Be₂⁷⁺ at a bond length of 0.25: a lower bound from the local energy, built term by term

An electron moves around two fixed nuclei on the z axis: A, of charge 4, at z = −0.125, and B, of charge 4, at z = 0.125. Its distances are a from A and b from B. E is the ground-state energy. In atomic units, without the constant Coulomb energy between A and B,
  H = −∇²/2 + V, with V = −4/a − 4/b.
A large variational calculation gives E ≈ −23.2286 (computed), and the continuum starts at 0. The task is to prove a lower bound without a basis set.

Use the prolate spheroidal coordinates λ = 4(a + b) and μ = 4(a − b), and let p = λ² − μ², so that λ ≥ 1, −1 ≤ μ ≤ 1 and V = −64λ/p. The lowest state is unique and has no nodes, so it is a function of λ and μ that is even in μ. With Δ = ∇²,
  |∇λ|² = 64(λ² − 1)/p, |∇μ|² = 64(1 − μ²)/p, ∇λ·∇μ = 0, Δλ = 128λ/p, Δμ = −128μ/p.

The local energy of φ = exp(−S) is
  W = Hφ/φ = V + ΔS/2 − |∇S|²/2.
For any state ψ of this form, integration by parts gives ⟨ψ|H − W|ψ⟩ = ∫|∇ψ − ψ∇φ/φ|²/2 ≥ 0, so E ≥ inf W (Barta's inequality). Here S must be finite inside the region. It may have cusps, but no kink across a surface, which would add a delta function to W. W is concave in the coefficients of S, so optimizing them is a convex problem with one constraint for each configuration, and only a few constraints are active. Adding a multiple of f to S changes W at the rate Δf/2 − ∇S·∇f. It can raise the best bound by at most its coefficient times the sum of these rates, weighted by the active constraints' Lagrange multipliers. Limits are for ε → 0⁺. Where W diverges, the constraint is that its leading coefficient is not negative, and the rates are those of that coefficient. The rates use the printed coefficients. Multipliers and optimized values are only computed. The multipliers add up to 1, apart from those where W diverges, and negligible ones are left out. “Proved” means that W ≥ the bound, with its denominators cleared, was verified rigorously for all configurations by Bernstein subdivision. Proved bounds are rounded down, and the gaps and their percentages come from the bounds and E as printed.

Start with S = αλ, for which
  W = −32α²(λ² − 1)/p + 64(α − 1)λ/p.
With α = 1, E ≥ −32 is proved, which leaves a gap of 8.8 to the computed E.
At the optimum, the active constraints are:
  (1) λ = 3, μ = 1 (on the axis, 0.25 from B): W = −32α² + 24α − 24, multiplier 1
  (2) λ = 1 + ε, μ = 1 (at B): εW → 32α − 32, multiplier 1.3

Each new term comes from a scan of simple ones, with constants sized from the variational wave function. Every candidate in turn is added, with all the coefficients roughly optimized, and one is picked by how much of the gap it closes, with a penalty for a long Δf. The other candidates shown are sampled afterwards, favouring those that gain, but leaving out any that beat it or nearly tie. Pairs of the candidates shown are tried too, though some may be skipped. A pair is kept only if it looks clearly better than those tried that include the term picked and have no tiny coefficient. The search also tries dropping a term that it added earlier, or changing any constant in it. These tries are reported only when they are adopted.

Round 1. About 18 candidates are tried for a term βf, including these:
  f = μ⁴, Δf = 256(3μ² − 5μ⁴)/p.
  f = μ²/(5 + λ), Δf = (128(1 − 3μ²)/(5 + λ) − 128λμ²/(5 + λ)² + 128μ²(λ² − 1)/(5 + λ)³)/p.
  f = 1/(4 + μ) + 1/(4 − μ), Δf = (128μ/(4 + μ)² + 128(1 − μ²)/(4 + μ)³ − 128μ/(4 − μ)² + 128(1 − μ²)/(4 − μ)³)/p.
  f = ln(λ² + μ²), Δf = 128(2 + λ² + μ²)/(λ² + μ²)².
  f = 1/λ, Δf = −128/(λ³p).
  f = λ², Δf = 128(3λ² − 1)/p. It makes ε²W → −128β² at λ = 1/ε + 1, μ = 0, so β = 0.
With all the coefficients optimized again:
  f | rates at (1), (2) | weighted sum | best β | bound
  μ⁴ | −32, −130 | −200 | −0.068 | −26.3
  μ²/(5 + λ) | −1.3, −12 | −17 | −0.87 | −23.9
  1/(4 + μ) + 1/(4 − μ) | −0.57, −2.3 | −3.6 | −4.0 | −24.0
  ln(λ² + μ²) | −31, 0 | −31 | no gain (meaning under about 1% of what is left to gain)
  1/λ | 6.8, −32 | −35 | no gain
Keep μ²/(5 + λ), so that S = αλ + βμ²/(5 + λ).
With β = −0.87 and α = 0.784, E ≥ −23.96 is proved, which leaves a gap of 0.73.
At the optimum, the active constraints are:
  (1) λ = 2.22, μ = 1 (on the axis, 0.15 from B): multiplier 0.53
  (2) λ = 1.46, μ = 0 (in the midplane): multiplier 0.47
Constraint (1) lies on μ = 1, where
  W = −128β/((5 + λ)(λ² − 1)) − 64βλ/((5 + λ)²(λ² − 1)) + 64β/(5 + λ)³ + 64(α − 1)λ/(λ² − 1) − 32(α − β/(5 + λ)²)².

Round 2. About 17 candidates are tried for a term γf, including these:
  f = 1/(4 + μ) + 1/(4 − μ).
  f = λ². It makes ε²W → −128γ² at λ = 1/ε + 1, μ = 0, so γ = 0.
  f = μ⁴.
  f = ln(1 + λ + μ) + ln(1 + λ − μ), Δf = (128(λ − μ)/(1 + λ + μ) + 64(μ² − λ²)/(1 + λ + μ)² + 128(λ + μ)/(1 + λ − μ) + 64(μ² − λ²)/(1 + λ − μ)²)/p.
  f = μ²/(1 + λ), Δf = (128(1 − 3μ²)/(1 + λ) − 128λμ²/(1 + λ)² + 128μ²(λ² − 1)/(1 + λ)³)/p.
  f = ln(λ² + μ²).
  f = ln(5 + λ + μ) + ln(5 + λ − μ), Δf = (128(λ − μ)/(5 + λ + μ) + 64(μ² − λ²)/(5 + λ + μ)² + 128(λ + μ)/(5 + λ − μ) + 64(μ² − λ²)/(5 + λ − μ)²)/p.
With all the coefficients optimized again:
  f | rates at (1), (2) | weighted sum | best γ | bound
  1/(4 + μ) + 1/(4 − μ) | −1.16, 0.938 | −0.17 | −0.17 | −23.93
  μ⁴ | −65, 0 | −34 | −0.00057 | −23.94
  ln(1 + λ + μ) + ln(1 + λ − μ) | −15, 3.4 | −6.4 | −0.073 | −23.58
  μ²/(1 + λ) | −6.7, 12 | 2.1 | 0.25 | −23.75
  ln(λ² + μ²) | −24, 22 | −2.4 | no gain
  ln(5 + λ + μ) + ln(5 + λ − μ) | −4.9, 3.8 | −0.81 | −0.27 | −23.75
Keep ln(1 + λ + μ) + ln(1 + λ − μ), so that S = αλ + βμ²/(5 + λ) + γ(ln(1 + λ + μ) + ln(1 + λ − μ)).
With γ = −0.07, β = −0.87 and α = 0.829, E ≥ −23.59 is proved, which leaves a gap of 0.36.
At the optimum, the active constraints are:
  (1) λ = 2.52, μ = 1 (on the axis, 0.19 from B): multiplier 0.76
  (2) λ = 1.02, μ = 0.1 (0.12 from B): multiplier 0.24
  (3) λ = 1 + ε, μ = 1 (at B): εW → 32α − 104β/9 + 64γ − 32, multiplier 0.035

Round 3. Try other constants in the term μ²/(5 + λ), written as μ²/(k + λ):
  k = 1: −24.66
  k = 2: −24.18
  k = 10: −23.39
  k = 30: −23.48
Keep k = 10, so that S = αλ + βμ²/(10 + λ) + γ(ln(1 + λ + μ) + ln(1 + λ − μ)).
With γ = −0.07, β = −1.59 and α = 0.838, E ≥ −23.397 is proved, which leaves a gap of 0.17.

So far, S = 0.838λ − 1.59μ²/(10 + λ) − 0.07(ln(1 + λ + μ) + ln(1 + λ − μ))
gives E ≥ −23.397. The gap is 1.9% of the first one, and 0.72% of the binding energy.

The search went further. Those steps are left out, as each gained little or was not proved, but they did lead to a better bound. The best one proved is E ≥ −23.364, which leaves a gap of 0.14, and comes from
  S = 0.8405λ − 1.541μ²/(10 + λ) − 0.07(ln(1 + λ + μ) + ln(1 + λ − μ)) − 0.0009(1/(1.3 + μ) + 1/(1.3 − μ)) − 0.004 ln(λ² + μ²).